Certifying the spin gap of a pentagonal prism in the Hubbard model

The 10 sites have one orbital each, and the 15 bonds are 1–2–3–4–5, 6–7–8–9–10, 1–5, 1–6, 2–7, 3–8, 4–9, 5–10 and 6–10. The Hamiltonian is H = −Σ tᵢⱼhᵢⱼ + U Σ nᵢ↑nᵢ↓, where hᵢⱼ = Σσ (c†ᵢσ cⱼσ + h.c.) hops along a bond. The hopping tᵢⱼ is −0.3 on 1–2, 1–5, 2–3, 3–4, 4–5, 6–7, 6–10, 7–8, 8–9 and 9–10, and −1 on the other bonds, with U = 8.

For five electrons in this finite lattice model, E(S) is the lowest energy with total spin S. Which spin lies lowest, and by how much?

Bounds are rounded outwards (lower ones down, upper ones up, after a tiny safety margin that can shift even round values). Gaps and percentages come from the rounded numbers.

The one-electron levels are −1.485 (twice), −0.815 (twice), −0.400, 0.515 (twice), 1.185 (twice) and 1.600, so five free electrons leave an open shell, with one in the two orbitals at −0.815.

S | multiplets | free electrons | E(S) ≤ (Lanczos vector)
1/2 | 3,300 | −6.76 | −5.518
3/2 | 1,848 | −6.09 | −5.303
5/2 | 252 | −5.00 | −4.999

The trial states suggest Δ = E(3/2) − E(1/2) ≈ 0.215, but a positive lower bound on Δ needs a lower bound on E(3/2) above −5.518. We minimize ⟨H⟩ over moments for which ⟨A†B⟩ is a positive semidefinite matrix, and verify the dual solution in interval arithmetic. The sector enters as ⟨A†Z⟩ = 0 for Z = Σnᵢ − 5 and the total Sᶻ − S and S⁺, which annihilate a multiplet's top state. Operators that lead to an impossible sector are set to annihilate the state. Moments are averaged over the 20 permutations of the sites that preserve H. Rung 0 draws A and B from 1, cᵢσ, nᵢ, nᵢ↑nᵢ↓, cᵢ↑cᵢ↓ and the spins Sᵢ, and each later rung adds a family, all together with adjoints, spin-rotated images and i ↔ j.

rung | added | moments | seconds | E(1/2) ≥ | E(3/2) ≥ | Δ ≥ | Δ ≤
0 | – | 53 and 53 | 0.1 | −6.757 | −6.086 | −0.568 | 1.454
1 | nᵢ↓cᵢ↑ on the 10 sites | 73 and 73 | 0.2 | −6.197 | −5.835 | −0.317 | 0.894
2 | Sᶻᵢcⱼ↑ + S⁻ᵢcⱼ↓ on the 15 bonds | 179 and 179 | 0.5 | −5.745 | −5.495 | 0.023 | 0.442
3 | Sᶻᵢcₖ↑ + S⁻ᵢcₖ↓ on the 20 pairs i, k two bonds apart | 439 and 439 | 2.8 | −5.686 | −5.436 | 0.082 | 0.383
4 | three-site density matrices, ρ ⪰ 0 on the 30 connected triples | 639 and 639 | 4.6 | −5.628 | −5.375 | 0.143 | 0.325
5 | nᵢcⱼ↑ on the 15 bonds | 844 and 844 | 9.3 | −5.597 | −5.343 | 0.175 | 0.294
6 | S⁺ᵢcⱼ↓ on the 15 bonds | 1118 and 1118 | 41 | −5.594 | −5.336 | 0.182 | 0.291
7 | c†ᵢσ cⱼσ′ and cᵢσ cⱼσ′ on the 15 bonds | 1233 and 1233 | 45 | −5.591 | −5.335 | 0.183 | 0.288

Rung 2 is the first to prove Δ > 0, and the last bracket is 49% as wide as the expected gap. For the other spins, a certified diagonalization gives E(5/2) ≥ −5.001. So the ground state is a doublet, and these bounds put every other spin at least 0.183 higher. The differences of each rung's two lower bounds, 0.362, 0.250, 0.250, 0.253, 0.254, 0.258 and 0.256 from rung 1 on, are only estimates. At rung 7, a rotation-invariant mixture with only ⟨S²⟩ ≥ 15/4 has 455 moments and gives E(3/2) ≥ −5.534, a loss of 0.199. Keeping Sᶻ = 3/2 but dropping the condition on S⁺ gives −5.335, with no loss at these digits.

Some uncertified moments at rung 7, beside the symmetry-averaged trial states', are:

moment | S = 1/2, optimum | S = 1/2, trial | S = 3/2, optimum | S = 3/2, trial
⟨Sᶻ₁⟩ | 0.050 | 0.050 | 0.150 | 0.150
⟨h₁₂⟩ | −0.359 | −0.321 | −0.213 | −0.189
⟨h₁₆⟩ | −0.947 | −0.955 | −0.965 | −0.973
electrons per orbital at −1.485 | 1.545 | 1.499 | 1.305 | 1.274
electrons per orbital at −0.815 | 0.740 | 0.759 | 0.887 | 0.909
electrons per orbital at −0.400 | 0.296 | 0.372 | 0.530 | 0.566
electrons per orbital at 0.515 | 0.045 | 0.030 | 0.029 | 0.018
electrons per orbital at 1.185 | 0.014 | 0.019 | 0.010 | 0.011

For other values of U the first rungs give these lower bounds on Δ.

U | E(1/2) ≤ | E(3/2) ≤ | difference | rung 1 | rung 2 | rung 3 | rung 4 | rung 5 | rung 6 | rung 7
−8 | −18.575 | −12.309 | 6.266 | 5.237 | 5.637 | 5.737 | 6.115 | 6.162 | 6.179 | 6.181
−2 | −8.574 | −7.196 | 1.378 | 0.917 | 1.087 | 1.177 | 1.330 | 1.337 | 1.341 | 1.341
1 | −6.281 | −5.770 | 0.511 | 0.345 | 0.434 | 0.454 | 0.489 | 0.492 | 0.496 | 0.497
2 | −5.998 | −5.590 | 0.408 | 0.102 | 0.271 | 0.308 | 0.364 | 0.374 | 0.379 | 0.379
4 | −5.717 | −5.420 | 0.297 | −0.145 | 0.119 | 0.172 | 0.233 | 0.256 | 0.262 | 0.263
16 | −5.403 | −5.235 | 0.168 | −0.412 | −0.024 | 0.032 | 0.092 | 0.130 | 0.136 | 0.137